Onsager's lower bound for Ag³³⁺

Ag³³⁺ (silicon-like silver) has 14 electrons and a fixed nucleus, with H = Σᵢ(−½∇ᵢ² − 47/rᵢ) + W (continuum, nonrelativistic, atomic units), where W sums 1/rᵢⱼ over 91 pairs. Bound its lowest energy E by replacing W with a one-electron potential.

Bounds are rounded outwards (lower ones down, upper ones up). Gaps and percentages come from the printed numbers.

The Hartree–Fock determinant [Ne] 3s² 3p² ³P gives E ≤ −4339.8. Its repulsion, 538.1, is a spherical Hartree energy of 625.0 less X = 86.9 for exchange and self-interaction. Dropping W leaves hydrogenic shells with 2, 8 and 4 electrons, so E ≥ −47²(2/2 + 8/8 + 4/18) ≥ −4908.9.

Smear each electron into a unit cloud ∝ exp(−|x − xᵢ|²/s²). By Newton's theorem two clouds repel by at most 1/rᵢⱼ, and the 14 clouds minus any screening charge σ have positive Coulomb energy, a square that we drop. If σ is a sum of Gaussians with charges q and radii a,

W ≥ Σᵢu(rᵢ) − D,  u(r) = Σq erf(r/√(a² + s²))/r − 1/(√(2π)s),  D = ΣΣqq′/√(π(a² + a′²)).

The electrons are now independent, so E is at least the sum of the 14 lowest levels of −½∇² − 47/r + u, less D. One Gaussian, with q = 12.7, a = 0.12 and s = 0.052, makes u = 12.7 erf(r/√0.017104)/r − 1/(0.052√(2π)) and D = 12.7²/(0.12√(2π)) ≤ 536.22. Sturm counts bound the levels from below, per electron: 1s² −1005.36, 2s² −202.20, 2p⁶ −195.91, 3s² −84.53, 3p² −81.70, so E ≥ −3923.04 − 536.22 ≥ −4459.3.

Mean radii run from 0.032 to 0.34, so let each electron take, at each r, the allowed s that makes u largest. Each row refits the parameters (the first four rows start from the later ones), and its gap is measured from −4339.8.

Gaussians in σ | total charge | allowed widths | E ≥ | gap | gap/X | seconds
1 | 12.7 | 0.052 | −4459.3 | 119.5 | 1.38 | 0.4
3 | 14 | 0.05 | −4451.0 | 111.2 | 1.28 | 0.3
3 | 13.93 | 0.037, 0.093 | −4429.6 | 89.8 | 1.03 | 0.4
3 | 14 | 0.029, 0.053, 0.12 | −4422.1 | 82.3 | 0.947 | 0.4
1 | 11.8 | all | −4432.9 | 93.1 | 1.07 | 0.3
2 | 13.4 | all | −4417.4 | 77.6 | 0.893 | 0.3
3 | 14 | all | −4415.6 | 75.8 | 0.872 | 0.9

Of the first row's gap, more Gaussians alone remove 6.9%, free widths alone 22%, and both 37%.

With the single width 0.05, (q, a) = (1.4, 0.054), (7, 0.1), (5.6, 0.26) gives D ≤ 547.49 and, per electron, the lower bounds 1s² −1000.58, 2s² −202.26, 2p⁶ −195.46, 3s² −82.64, 3p² −79.86, so E ≥ −3903.44 − 547.49 ≥ −4451.0.

The last row's (q, a) = (1.9, 0.033), (6.7, 0.099), (5.4, 0.28) gives D ≤ 582.26 (the unrounded sum of self-energies near 43.6, 181, 41.5 and cross terms near 138, 41.1, 137). At a few radii, with one term for each Gaussian and the smeared electron's self-energy last, adding the terms as rounded:

r | best s | u(r) | screened charge 47 − ru
0.02 | 0.023 | 49 + 73 + 22 − 17 = 127 | 44.5
0.05 | 0.032 | 33.3 + 67.4 + 21.4 − 12.5 = 109.6 | 41.5
0.1 | 0.049 | 18.7 + 53.6 + 20.6 − 8.1 = 84.8 | 38.5
0.2 | 0.091 | 9.5 + 32.3 + 17.9 − 4.4 = 55.3 | 35.9
0.5 | 0.23 | 3.79 + 13.34 + 10.25 − 1.73 = 25.65 | 34.2
1 | 0.50 | 1.89 + 6.66 + 5.33 − 0.80 = 13.08 | 33.9

Its lowest levels, beside those of the bare nucleus:

subshell | electrons | −47²/2n² | level ≥ | running sum
1s | 2 | −1105 | −984.65 | −1969.30
2s | 2 | −276 | −200.02 | −2369.34
2p | 6 | −276 | −192.61 | −3525.00
3s | 2 | −123 | −78.42 | −3681.84
3p | 2 | −123 | −75.71 | −3833.26

So E ≥ −3833.26 − 582.26 ≥ −4415.6, and the gap of 75.8 is 1.7% of the upper bound's size and 14% of the repulsion. Deleting each Gaussian in turn, without refitting, costs 37, 179 and 41.

Evaluating each step in the determinant splits the gap (uncertified):

source | first row | last row
smearing | 58.9 | 34.6
square: clouds about their spherical mean | 51.1 | 40.4
square: that mean minus σ | 7.9 | 0.2
the rest: orbital relaxation, mesh and rounding | 1.6 | 0.6

The hole energy, u minus the potential of σ, stands in for exchange. Per electron:

orbital | ⟨r⟩ | s there | exchange | hole energy | ratio
1s | 0.032 | 0.026 | −16.1 | −24.3 | 1.5
2s | 0.14 | 0.065 | −5.87 | −10.3 | 1.8
2p | 0.12 | 0.057 | −5.73 | −11.7 | 2.0
3s | 0.34 | 0.16 | −2.05 | −4.52 | 2.2
3p | 0.32 | 0.15 | −2.23 | −4.83 | 2.2

Summed over the determinant's electrons, hole energies overshoot exchange by 16, 45 and 10 in shells n = 1, 2 and 3. The gap is 1.0 times the 3p orbital's binding energy, 74.6.